Five protons in the 0h11/2 shell with a Gaussian force: bounds on the lowest I = 5/2 level

Five protons occupy one j = 11/2 orbit, a finite basis of 12 states, as in the simplest model of ¹⁵¹Tm on a ¹⁴⁶Gd core. In MeV,
H = −2 n₀ − 0.81 n₂ − 0.43 n₄ − 0.3 n₆ − 0.24 n₈ − 0.18 n₁₀,
where n_J counts the pairs of angular momentum J = 0, 2, …, 10. The pair energies come, scaled and rounded, from an attraction ∝ exp(−r²/μ²) that is the same in all partial waves, with μ = 0.5 in units of the oscillator length. Bound E, the lowest of the three levels with total spin I = 5/2.

Bounds are rounded outwards (lower ones down, upper ones up), and the certificate's collected terms down. Gaps and percentages come from the printed numbers.

⟨H⟩ depends only on the mean n_J ≥ 0, so minimizing it under any conditions that every state obeys bounds E from below. There are 5·4/2 = 10 pairs, so E ≥ 10·(−2) = −20. Written as a sum over pairs, I² fixes X = 6 n₂ + 20 n₄ + 42 n₆ + 72 n₈ + 110 n₁₀ at I(I + 1) + 5·3·j(j + 1) = 35/4 + 2145/4 = 545. These sum rules give −10.99, at n₀ = 111/22 and n₁₀ = 109/22.

The square of the rank-k multipole operator (k = 2, …, 11) can't be negative. Recoupled into pairs, it is G_k = 5 + 2 Σ R_k(J) n_J ≥ 0, with R_k(J) = −12{11/2 11/2 J; 11/2 11/2 k} (a 6j symbol). With v particles unpaired (the seniority), the quasi-spin Casimir gives n₀ = (5 − v)(9 − v)/24. The levels divide into 1 with v = 3 and 2 with v = 5, so n₀ ≤ 1/2.

Of these 11 inequalities the minimum violates six. Each step imposes the violated one that raises the bound most. Only the closest runners-up are named, and bounds come from the unrounded minima.
1. Imposing n₀ ≤ 1/2 gives E ≥ −5.74, at n₀ = 1/2, n₂ = 125/26 and n₁₀ = 61/13. In its place, G₁₁ (which was −5.1) would give −6.78, G₃ (which was −9.3) would give −7.19 and G₅ (which was −8.4) would give −7.72.
2. G₃ = 5 − (6006 n₀ + 3198 n₂ − 1058 n₄ − 2730 n₆ + 294 n₈ + 2574 n₁₀)/3003 is −5.14 there. Imposing G₃ ≥ 0 gives E ≥ −4.95, at n₀ = 1/2, n₂ ≈ 3.04, n₆ ≈ 2.70 and n₁₀ ≈ 3.76. In its place, G₁₁ (which was −1.8) would give −5.04.
3. G₅ = 5 − (14586 n₀ − 102 n₂ − 5695 n₄ + 4953 n₆ − 2445 n₈ + 4851 n₁₀)/7293 is −0.292 there. Imposing G₅ ≥ 0 gives E ≥ −4.94, at n₀ = 1/2, n₂ ≈ 3.02, n₆ ≈ 2.57, n₈ ≈ 0.306 and n₁₀ ≈ 3.61.
Now all 11 hold. For a certificate, subtract the conditions with rounded multipliers, collect terms, and give all 10 pairs the lowest coefficient:
H ≥ H − 0.912 (1/2 − n₀) − 0.164 G₃ − 0.0441 G₅ − 0.00602 (X − 545)
≥ 1.7844 − 0.6718 n₀ − 0.6721 n₂ − 0.6427 n₄ − 0.6720 n₆ − 0.6722 n₈ − 0.6723 n₁₀
≥ 1.7844 − 10·0.6723 ≥ −4.94.
Leaving out one group at a time, the linear program falls to −6.17 without seniority and to −5.74 without the odd-rank G_k, and can spare the even-rank G_k.

Trial states in this sector bound E from above. One of greatest G₂, with n_J ≈ 0.06, 1.66, 2.34, 1.41, 1.85, 2.69, gives E ≤ −3.81. The best I = 5/2 vector in 46 determinants (20 ms), with n_J ≈ 0.50, 0.84, 1.55, 1.74, 4.09, 1.28, gives E ≤ −4.07. (The state of seniority 3 does as well, to two decimals.) The best vector's excess of 0.87 MeV over −4.94 comes from the certificate's terms (multiplier times value in the unrounded state), led by 0.164·3.75 for G₃ (71%), 0.0441·4.56 for G₅ (23%) and 0.0296·1.55 for n₄ (5%). The other 1% is rounding and smaller terms.

For O of the form a†a†a† (T1) or a†a†a (T2), the three-body terms of O†O + OO† ≥ 0 cancel, which leaves 28 matrix conditions on the n_J, of size ≤ 6. Step 3 violates 17, above all T2 at rank 5/2. That one implies −97 n₀ − 51 n₂ + 212 n₄ + 9 n₆ + 66 n₈ − 48 n₁₀ ≥ 0, where step 3 has −332, and this cut alone gives −4.82. With all 28, a minimum (uncertified) has n_J ≈ 0.50, 2.19, 1.09, 1.81, 1.34, 3.07.
conditions | E ≥ | gap | time
sum rules | −10.99 | 380% | <1 ms
linear program | −4.94 | 48% | <1 ms
+ T1 | −4.85 | 43% | 10 ms
+ T2 | −4.67 | 33% | 30 ms
Gaps to the upper bound are shares of the 1.82 MeV spread of the pair energies. So −4.67 ≤ E ≤ −4.07 MeV, with the lower bound from the T2 row, whose own certificate isn't printed.

Adding ⟨H⟩ ≤ −4.07 and extremizing each n_J encloses its mean in the true lowest state.
J | linear program | + T1, T2
0 | 0.00 to 0.50 | 0.00 to 0.50
2 | 0.11 to 3.66 | 0.30 to 2.77
4 | 0.00 to 4.81 | 0.24 to 3.87
6 | 0.00 to 4.77 | 0.37 to 3.98
8 | 0.00 to 7.40 | 0.58 to 6.00
10 | 0.00 to 4.16 | 0.31 to 3.39